Delsarte–Yudin and Cohn–Woo three-point bounds for 29 particles on the sphere S¹² with the long-range repulsion −r

N = 29 classical particles lie on the unit sphere in ℝ¹³, and r is the chord between two. The energy E sums −r over all 406 pairs, and E₀ is its minimum.

Bounds are rounded outwards (lower ones down, upper ones up). The percentages that pairs and triples leave or close come from the printed bounds.

With t = x·y = 1 − r²/2, a pair has f(t) = −(2 − 2t)^(1/2). The zonal polynomials of S¹² are P₁ = t, P₂ = (13t² − 1)/12, P₃ = (5t³ − t)/4, P₄ = (85t⁴ − 30t² + 1)/56, … By the addition theorem, each structure factor S_k = 1 + (2/29) Σ_pairs P_k(t) is a sum of squares. For h = Σ c_k P_k,
E = 420.5 c₀ − 14.5 h(1) + Σ_pairs (f − h) + 14.5 Σ_(k≥1) c_k S_k,
so E₀ ≥ 420.5 c₀ − 14.5 h(1) if h ≤ f and c₁, c₂, … ≥ 0.

Where should h touch f? The uniform moments are ⟨t^j⟩ = 0, 1/13, 0, 1/65, … If S₁ to S_m vanished, a particle's 28 partners would have Σ t^j = 29⟨t^j⟩ − 1 = −1, 16/13, −1, −36/65, … up to j = m. Rule m, the Gauss or Radau quadrature for these sums, puts w partners at each root t of a polynomial. As f's derivatives are nonnegative, its Hermite interpolant there is an h ≤ f. Each has c_k ≥ 0, and proves E₀ ≥ 14.5 Σ w f. The last column is the rule's own 1 + Σ w P_(m+1)(t), which no real configuration can make negative. All entries are calculated from the unrounded t and w.
m | polynomial | t (w) | f(t) | lower bound | S_(m+1)
1 | 28t + 1 | −1/28 (28) | −1.439 | −584.34 | −1.3
2 | (t + 1)(117t − 1) | −1 (1.23), 0.009 (26.77) | −2.000, −1.408 | −582.258 | −0.29
3 | 65t² + 52t − 1 | −0.819 (1.82), 0.019 (26.18) | −1.907, −1.401 | −582.1294 | 2.1
At m = 4, the rule has a root outside (−1, 1). Rule 3 has S₅ = 0.63, S₆ = 1.1, S₇ = 0.85, S₈ = 1.1, S₉ = 1.0, and nothing negative up to k = 16, so by duality those degrees add nothing.

For an explicit h of degree 3, round the nodes to −0.8, −0.8, 0, 0 (doubled where h is tangent). Calculated unrounded and shown to 6 decimals, f's divided differences are
order 0: −1.897367, −1.897367, −1.414214, −1.414214
order 1: 0.527046, 0.603941, 0.707107
order 2: 0.096119, 0.128957
order 3: 0.041048
h = −1.897367 + 0.527046(t + 0.8) + 0.096119(t + 0.8)² + 0.041048(t + 0.8)²t
= −1.414214 + 0.707107t + 0.161795t² + 0.041048t³
= −1.401768 + 0.715316 P₁ + 0.149349 P₂ + 0.032838 P₃.
Here f − h = (t + 0.8)²t² f⁽⁴⁾(ξ)/24 ≥ 0, h(1) = −0.5043 and E₀ ≥ −582.132.

Could real particles follow rule 3? Call its shells A, B. The polynomials ℓ_a = Σ ℓ_ak P_k that are 1 on shell a and 0 on the others are 0.0224 − 1.1939 P₁, 0.9776 + 1.1939 P₁. Sums of their products would be uniform averages, so a pair in shell c, at t, would carry 29 Σ ℓ_ak ℓ_bk P_k(t)/n_k − ℓ_a(1)δ_bc − ℓ_b(1)δ_ac triangles with the other sides a and b, where n_k = 1, 13 counts harmonics. The table uses the unrounded t and ℓ.
ab on c | Gram determinant | count
AA on A | −2.109 | −0.246
AB on A | −0.316 | 1.068
BB on A | 0.328 | 25.11
AA on B | −0.316 | 0.074
AB on B | 0.328 | 1.748
BB on B | 0.999 | 23.43
The count is negative for AA on A. The count is positive, although a negative determinant forbids the triangle, for AB on A and AA on B. About one particle, each of its B partners would see others at azimuthal cosines −0.819 (×1.748), 0.018 (×23.43), so (from the unrounded values) their structure factors on S¹¹ would start 0, 0, 0.05, 2.07, 0.67, 1.05.

For three distinct particles x, y, z let u = x·y, v = x·z, p = y·z − uv and q = (1 − u²)(1 − v²). The zonal polynomials of the azimuths about x become Q₀ = 1, Q₁ = p, Q₂ = (12p² − q)/11, Q₃ = (14p³ − 3pq)/11, Q₄ = (224p⁴ − 84p²q + 3q²)/143, Q₅ = (288p⁵ − 160p³q + 15pq²)/143, … Averaged over triples, M_k[i, j] = 27⟨u^i v^j Q_k⟩ + ⟨u^(i+j) (1 − u²)^k⟩ is positive semidefinite, by the same addition theorem, and the Gram determinant requires q ≥ p². A semidefinite program adds this up to total degree D, and interval arithmetic verifies its bound.
D | moments | nearest shells t (w) with w > 0.06, uncertified | lower bound | seconds
6 | 22 | −1 (0.6), −0.69 (1.4), 0.02 (25.9), 0.35 (0.1) | −582.1103 | 0.2
8 | 40 | −1 (0.5), −0.86 (0.8), −0.05 (15.5), 0.09 (11.1) | −582.0769 | 0.3
10 | 66 | −1 (0.8), −0.81 (0.3), −0.18 (1.6), −0.03 (17.5), 0.12 (7.8) | −582.0742 | 1.1
12 | 101 | …, −0.96 (0.2), −0.72 (0.2), −0.09 (11.7), 0.07 (14.6), 0.25 (0.6) | −582.0726 | 3.3
14 | 146 | −1 (1), −0.8 (0.1), −0.12 (5.7), −0.04 (9.3), 0.09 (12) | −582.0718 | 2.7
16 | 203 | −1 (0.9), −0.8 (0.1), −0.08 (13.6), 0.09 (13.2), 0.28 (0.2) | −582.0716 | 7.9

The best of 1000 numerical descents has, numerically, 2 kinds of site (24 + 5). Its pairs lie at t = −1 (×12), −0.809 (×5), −1/11 (×132), 0 (×120), 1/11 (×132), 0.309 (×5), where f = −2.000, −1.902, −1.477, −1.414, −1.348, −1.176 (at the unrounded t). Its verified energy gives −582.0716 ≤ E₀ ≤ −582.0597. Random positions average −568.23, so the correlation energy (the amount that the upper bound saves) is 13.83. Pairs alone leave 0.50% of the correlation energy. Triples close 27.4% of that at D = 6, 75.3% at D = 8, 79.2% at D = 10, 81.5% at D = 12, 82.6% at D = 14 and 82.9% at D = 16, leaving 0.086%.

At D = 8 the gain over pairs (uncertified) falls to 94% without q ≥ p², 66% without M₀, 26% without M₁ and 48% without M₂. It stays above 95% without any one of M₃ and M₄. At D = 16, S₁ to S₅ are 0, 0.00051, 0.00044, 2.3, 0.036 in the relaxed optimum (where 0 means under 10⁻⁴) and 0, 0.0064, 0, 2.3, 0.10 in the trial. On the trial, the certificate's slack comes from M₂ (98%) and smaller terms (2%). No pair's slack can exceed the gap, so interval bounds on it show that a ground state has every r ≥ 0.35.